A Schur complement for the transverse-field Ising model on an open chain of four sites

The bonds ⟨ij⟩ are 1–2, 2–3, 3–4. With Pauli matrices, H = Σ J ZᵢZⱼ − Σ h Xᵢ. Enclose the lowest eigenvalue E₀ for
  (a) J = 1; h = 2
  (b) J = 1; h = 3
  (c) J = 2 on 2–3 and 1 elsewhere; h = 3

Bounds, including intermediate ones, are rounded outwards (lower ones down, upper ones up). Percentages come from the rounded numbers as printed.

(a) No off-diagonal element is positive, so by Perron–Frobenius some ground state is nonnegative and has every symmetry. Up to the site permutation (1 4)(2 3), and flipping all spins, the amplitudes (with their weights) are ψ₁ on ↑↑↑↑ (2), ψ₂ on ↓↑↑↑ (4), ψ₃ on ↑↓↑↑ (4), ψ₄ on ↓↓↑↑ (2), ψ₅ on ↓↑↓↑ (2), ψ₆ on ↓↑↑↓ (2). The weight w counts the configurations that share an amplitude. H is symmetric for the squared norm Σ wψ², and ⟨H⟩ = Σ wψ(Hψ)/Σ wψ². On the amplitudes, H acts as
  (Hψ)₁ = 3ψ₁ − 4ψ₂ − 4ψ₃
  (Hψ)₂ = −2ψ₁ + ψ₂ − 2ψ₄ − 2ψ₅ − 2ψ₆
  (Hψ)₃ = −2ψ₁ − ψ₃ − 2ψ₄ − 2ψ₅ − 2ψ₆
  (Hψ)₄ = −4ψ₂ − 4ψ₃ + ψ₄
  (Hψ)₅ = −4ψ₂ − 4ψ₃ − 3ψ₅
  (Hψ)₆ = −4ψ₂ − 4ψ₃ − ψ₆

Single out ψ₅, which has the lowest diagonal entry. Call its index a, and write Hₐₖ for the coefficient of ψₖ in (Hψ)ₐ. The block Q of the other amplitudes has no positive off-diagonal element. So for any positive vector u, it exceeds the diagonal matrix of the ratios dₖ = (Qu)ₖ/uₖ by a sum of squares. Eliminating those amplitudes then proves H ≥ E, if E is below every dₖ and Σₖ HₐₖHₖₐ/(dₖ − E) ≤ Hₐₐ − E. With u = (4, 5, 6, 5, 6) the ratios are −8, −5, −6, −39/5, −25/3, and E = −8.5 passes:
  8/(−5 + 8.5) + 8/(−6 + 8.5) ≤ 5.4858 ≤ −3 + 8.5 = 5.5.

For an upper bound, ψ = (6, 7, 9, 7, 12, 9) has Hψ = (−46, −61, −77, −57, −100, −73) and ⟨H⟩ = (−552 − 1708 − 2772 − 798 − 2400 − 1314)/(72 + 196 + 324 + 98 + 288 + 162) = −2386/285 ≤ −8.3719. Second-order perturbation theory, Hₐₐ − Σₖ HₐₖHₖₐ/(Hₖₖ − Hₐₐ), gives −3 − 2 − 4 = −9, provably too low.

Hence −8.5 ≤ E₀ ≤ −8.3719, a gap of 2.4% of the trial energy's depth below the best unsymmetrized configuration (at −3). Numerically (uncertified) E₀ ≈ −8.3768, so the lower bound has 96% of the slack.

(b) Now
  (Hψ)₁ = 3ψ₁ − 6ψ₂ − 6ψ₃
  (Hψ)₂ = −3ψ₁ + ψ₂ − 3ψ₄ − 3ψ₅ − 3ψ₆
  (Hψ)₃ = −3ψ₁ − ψ₃ − 3ψ₄ − 3ψ₅ − 3ψ₆
  (Hψ)₄ = −6ψ₂ − 6ψ₃ + ψ₄
  (Hψ)₅ = −6ψ₂ − 6ψ₃ − 3ψ₅
  (Hψ)₆ = −6ψ₂ − 6ψ₃ − ψ₆

Single out ψ₅. With u = (19, 22, 26, 22, 26) the ratios are −231/19, −179/22, −227/26, −133/11, −157/13, and E = −12.32 passes:
  18/(−179/22 + 12.32) + 18/(−227/26 + 12.32) ≤ 9.3175 ≤ −3 + 12.32 = 9.32.

For an upper bound, ψ = (4, 5, 6, 5, 7, 6) has Hψ = (−54, −61, −72, −61, −87, −72) and ⟨H⟩ = (−432 − 1220 − 1728 − 610 − 1218 − 864)/(32 + 100 + 144 + 50 + 98 + 72) = −759/62 ≤ −12.2419. Second-order perturbation theory gives −3 − 9/2 − 9 = −16.5, provably too low.

Hence −12.32 ≤ E₀ ≤ −12.2419, a gap of 0.85% of the trial energy's depth below the best unsymmetrized configuration (at −3). Numerically E₀ ≈ −12.2506, so the lower bound has 89% of the slack.

(c) Now
  (Hψ)₁ = 4ψ₁ − 6ψ₂ − 6ψ₃
  (Hψ)₂ = −3ψ₁ + 2ψ₂ − 3ψ₄ − 3ψ₅ − 3ψ₆
  (Hψ)₃ = −3ψ₁ − 2ψ₃ − 3ψ₄ − 3ψ₅ − 3ψ₆
  (Hψ)₄ = −6ψ₂ − 6ψ₃
  (Hψ)₅ = −6ψ₂ − 6ψ₃ − 4ψ₅
  (Hψ)₆ = −6ψ₂ − 6ψ₃

Single out ψ₅. With u = (1, …, 1) the ratios are −8, −7, −11, −12, −12, and E = −13.7 passes:
  18/(−7 + 13.7) + 18/(−11 + 13.7) ≤ 9.3533 ≤ −4 + 13.7 = 9.7.

For an upper bound, ψ = (5, 6, 8, 7, 10, 7) has Hψ = (−64, −75, −103, −84, −124, −84) and ⟨H⟩ = (−640 − 1800 − 3296 − 1176 − 2480 − 1176)/(50 + 144 + 256 + 98 + 200 + 98) = −5284/423 ≤ −12.4917. Second-order perturbation theory gives −4 − 3 − 9 = −16, provably too low.

Hence −13.7 ≤ E₀ ≤ −12.4917, a gap of 14% of the trial energy's depth below the best unsymmetrized configuration (at −4). Numerically E₀ ≈ −12.4986, so the lower bound has over 99% of the slack.